First stop band of a dielectric stack of five layers

An infinite stack of period 1 has thicknesses d = 0.4, 0.05, 0.15, 0.2 and 0.2 and permittivities ε = 9, 2.25, 3, 1 and 16. Let ν be the period over the vacuum wavelength, and λ = (2πν)². At normal incidence −(p u′)′ = λ w u, with p = 1 and w = ε. Bound the edges ν₁ and ν₂ of the first gap.

Bounds are rounded outwards (lower ones down, upper ones up). Percentages come from the printed numbers, and those after “at least” are rounded down.

The edges are the two lowest antiperiodic eigenvalues λⱼ = 1/xⱼ, and by Hadamard's theorem the period's transfer matrix has (2 + tr T)/4 = Π(1 − λxⱼ). A layer with r = d/p, m = wd and φ² = λrm multiplies (u, pu′) by [[cos φ, r sin φ/φ], [−λm sin φ/φ, cos φ]]. The running product T is a power series with exact rational coefficients, shown here cut short and rounded:

through layer | r | m | T₁₁ | T₁₂ | T₂₁ | T₂₂
1 | 0.4 | 3.6 | 1 − 0.72λ + 0.0864λ² | 0.4 − 0.096λ | −3.6λ + 0.864λ² | 1 − 0.72λ + 0.0864λ²
2 | 0.05 | 0.1125 | 1 − 0.90281λ + 0.13180λ² | 0.45 − 0.13317λ | −3.7125λ + 0.95523λ² | 1 − 0.76781λ + 0.099269λ²
3 | 0.15 | 0.45 | 1 − 1.4934λ + 0.31200λ² | 0.6 − 0.26522λ | −4.1625λ + 1.4919λ² | 1 − 1.0041λ + 0.18758λ²
4 | 0.2 | 0.2 | 1 − 2.3459λ + 0.64586λ² | 0.8 − 0.47936λ | −4.3625λ + 1.8751λ² | 1 − 1.1441λ + 0.26157λ²
5 | 0.2 | 3.2 | 1 − 3.5384λ + 1.8817λ² | 1 − 0.98551λ | −7.5625λ + 11.119λ² | 1 − 4.0241λ + 2.4518λ²

The full, unrounded product has
(2 + tr T)/4 ≈ 1 − 1.890625 λ + 1.083372 λ² − 0.2391845 λ³ + 0.02794299 λ⁴ − 0.002019938 λ⁵ + …

The xⱼ are the Green's operator's eigenvalues, all positive, and Newton's identities give its traces sₙ = Σ xⱼⁿ:
s₁ = Σr Σm/4 = 1×7.5625/4 = 1.890625
s₂ ≈ 1.890625 s₁ − 1.083372 × 2 ≈ 1.407719
s₃ ≈ 1.890625 s₂ − 1.083372 s₁ + 0.2391845 × 3 ≈ 1.330772
s₄ ≈ 1.890625 s₃ − 1.083372 s₂ + 0.2391845 s₁ − 0.02794299 × 4 ≈ 1.331344
s₅ ≈ 1.890625 s₄ − 1.083372 s₃ + 0.2391845 s₂ − 0.02794299 s₁ + 0.002019938 × 5 ≈ 1.369326

Since x₁ ≤ s₁, ν₁ ≥ 0.115 (Lyapunov, Krein). The ratio sₙ/sₙ₋₁ bounds x₁ from below, being a weighted mean of the xⱼ. Likewise the roots of (s₃ − xs₂)(s₅ − xs₄) = (s₄ − xs₃)² are Ritz values, and bound x₁ and x₂ from below. From these s₂ to s₅, x² − 1.51070x + 0.482382 ≈ 0, so x₁ ≥ 1.0522 and x₂ ≥ 0.458. Each leaves less of s₅ for the other: x₁⁵ + x₂⁵ ≤ s₅, with x₂ ≤ x₁, gives x₁ ≤ 1.0618 and x₂ ≤ 0.603. The exact traces confirm all four. Without rounding, in terms of ν = 1/(2π√x), and ending at other traces, against a true gap of about 0.065359 (uncertified, from the roots of 2 + tr T):

last trace | ν₁ | ν₂ | share of the gap proved
1 | ≥ 0.115 | ≥ 0.163 | none
2 | [0.146, 0.185] | ≥ 0.173 | none
3 | [0.151, 0.164] | ≥ 0.179 | 23.0%
4 | [0.1535, 0.1581] | [0.187, 0.365] | 44.2%
5 | [0.15446, 0.15516] | [0.205, 0.236] | 76.3%
6 | [0.154659, 0.154716] | [0.2168, 0.2221] | 95.0%
7 | [0.1546774, 0.1546815] | [0.21953, 0.22032] | 99.2%
8 | [0.1546787, 0.1546791] | [0.21996, 0.22008] | 99.9%
9 | [0.1546788, 0.1546789] | [0.220026, 0.220044] | 99.98%

Nine traces take 34 ms and forbid 0.1546789 < ν < 0.220026, a band 35% as wide as its central frequency. By their upper bounds, the two edges supply at least 55% and 27% of s₁, and 89% and 10% of s₃. The travel time is Σ√(rm) ≈ 1.20 + 0.0750 + 0.260 + 0.200 + 0.800, so Bragg's condition gives ν ≈ 0.197, inside the gap.